Bounds on BeLiHe⁷⁺ (line with spacings R and 2R, R = 0.8 bohr) carried over from other molecules

Two electrons move in the continuum around fixed nuclei: He, Li and Be lie on a line in that order, with spacings R and 2R, where R = 0.8. In atomic units Ĥ = h₁ + h₂ + 1/r₁₂, with h = −∇²/2 − 2/r_He − 3/r_Li − 4/r_Be. Energies omit the nuclear repulsion, 6/0.8 + 12/1.6 + 8/2.4 ≈ 18.333. The point group is C∞v, of whose rotations about the z axis only multiples of 45° are used to sort the states. How well do certified results for other charges and sizes bound the energy E of its lowest singlet and triplet, with no new integral?

Bounds are rounded outwards (lower ones down, upper ones up), with L/κ and its weighted sum rounded down and the cost of missing charge up. Percentages come from the printed numbers.

Let another molecule have the certified lower bound L, and fit on some of these centres when enlarged κ times. Scaling gives κT − ΣZ/r + 1/r₁₂ ≥ L/κ with its charges Z, where T is the kinetic energy. From a library of solved molecules of comparable charge and size, a linear program picks some, with weights w that use no more repulsion than Ĥ has (Σw ≤ 1), and leave a share t = 1 − Σwκ ≥ 0 of T. If charges totalling z are missing once w is rounded down, they and tT are bounded like a hydrogenic atom, which costs z²/t for singlets and 5z²/(8t) for triplets. Then E is at least Σ wL/κ less that cost. Each row names a molecule, its charges and the centres that it is put on, and κ is the first two centres' distance here over that in the molecule (rounded up if irrational).

singlets of diatomics | L | κ | Z at He | Z at Li | Z at Be | L/κ | w
Li₂⁴⁺ (3, 3) on He, Li | −13.512 | 0.8/1.25 = 0.64 | 3 | 3 | 0 | −21.113 | 1/6
Be₂⁶⁺ (4, 4) on He, Be | −18.805 | 2.4/2.5 = 0.96 | 4 | 0 | 4 | −19.589 | 0.375
C₂¹⁰⁺ (6, 6) on Li, Be | −44.857 | 1.6/1.25 = 1.28 | 0 | 6 | 6 | −35.045 | 5/12
weighted sum |  | 1 | 2 | 3 | 4 | −25.4668 | 23/24

No charge is missing, so E ≥ −25.4668.

singlets of up to three centres | L | κ | Z at He | Z at Li | Z at Be | L/κ | w
LiHe₂⁵⁺ (2, 2, 3) on He, Li, Be | −11.439 | 0.8/1 = 0.8 | 2 | 2 | 3 | −14.299 | 0.5
Li₂He⁶⁺ (3, 2, 3) on He, Li, Be | −13.951 | 0.8/1 = 0.8 | 3 | 2 | 3 | −17.439 | 0.25
N₂¹²⁺ (7, 7) on He, Be | −57.682 | 2.4/1.5 = 1.6 | 7 | 0 | 7 | −36.052 | 1/28
N₂¹²⁺ (7, 7) on Li, Be | −62.137 | 1.6/1 = 1.6 | 0 | 7 | 7 | −38.836 | 3/14
weighted sum |  | 1 | 2 | 3 | 4 | −21.1189 | 1

No charge is missing, so E ≥ −21.1189. From above, the library's best singlet trial function for this shape, that of LiHe₂⁵⁺ (2, 2, 3) on He, Li, Be, with κ = 0.8, has T ≤ 6.774, 1/r₁₂ ≤ 0.460 and Σ1/r ≥ 1.863 at He, 2.335 at Li and 3.424 at Be, so E ≤ 6.774/0.8² + (0.460 − 2·1.863 − 3·2.335 − 4·3.424)/0.8 ≤ −19.374.

triplets of diatomics | L | κ | Z at He | Z at Li | Z at Be | L/κ | w
LiHe³⁺ (3, 2) on Li, Be | −7.841 | 1.6/3 = 8/15 | 0 | 3 | 2 | −14.702 | 0.344
Li₂⁴⁺ (3, 3) on He, Li | −12.860 | 0.8/1.25 = 0.64 | 3 | 3 | 0 | −20.094 | 0.023
BeLi⁵⁺ (4, 3) on Li, Be | −15.518 | 1.6/2 = 0.8 | 0 | 4 | 3 | −19.398 | 0.198
NB¹⁰⁺ (7, 5) on Li, Be | −45.865 | 1.6/1.25 = 1.28 | 0 | 7 | 5 | −35.833 | 0.156
N₂¹²⁺ (7, 7) on He, Be | −57.681 | 2.4/1.5 = 1.6 | 7 | 0 | 7 | −36.051 | 0.275
weighted sum |  | 1868/1875 | 1.994 | 2.985 | 3.987 | −24.8645 | 0.996

With z = 0.006 + 0.015 + 0.013 and t = 7/1875, E ≥ −24.8645 − 0.1936 = −25.0581.

triplets of up to three centres | L | κ | Z at He | Z at Li | Z at Be | L/κ | w
BHe₂⁷⁺ (2, 2, 5) on He, Li, Be | −21.598 | 0.8/0.8 = 1 | 2 | 2 | 5 | −21.598 | 1/3
Li₂He⁶⁺ (2, 3, 3) on He, Li, Be | −14.277 | 0.8/1 = 0.8 | 2 | 3 | 3 | −17.847 | 5/12
Li₃⁷⁺ (3, 3, 3) on He, Li, Be | −17.913 | 0.8/0.8 = 1 | 3 | 3 | 3 | −17.913 | 1/6
N₂¹²⁺ (7, 7) on Li, Be | −65.329 | 1.6/0.8 = 2 | 0 | 7 | 7 | −32.665 | 1/12
weighted sum |  | 1 | 2 | 3 | 4 | −20.3432 | 1

No charge is missing, so E ≥ −20.3432. From above, the library's best triplet trial function for this shape, that of LiHeH⁴⁺ (1, 2, 3) on He, Li, Be, with κ = 0.64, has T ≤ 6.564, 1/r₁₂ ≤ 0.393 and Σ1/r ≥ 1.130 at He, 2.412 at Li and 3.391 at Be, so E ≤ 6.564/0.64² + (0.393 − 2·1.130 − 3·2.412 − 4·3.391)/0.64 ≤ −19.391.

Solving this system directly shows the losses. In brackets is each bound's distance from the direct upper bound, relative to the ionization energy (the ion's ground energy, from a separate trial function, less this level's upper bound: −10.740 + 19.746 = 9.006 for ¹Σ⁺, −10.740 + 19.675 = 8.935 for ³Σ⁺):

spin | direct enclosure | direct, without electron repulsion | carried lower bounds | carried upper bound
singlet | [−19.747620, −19.746807] | −21.514 (20%) | −25.4668 (64%), −21.1189 (15%) | −19.374 (4.1%)
triplet | [−19.6759204, −19.6758755] | −20.313 (7.1%) | −25.0581 (60%), −20.3432 (7.5%) | −19.391 (3.2%)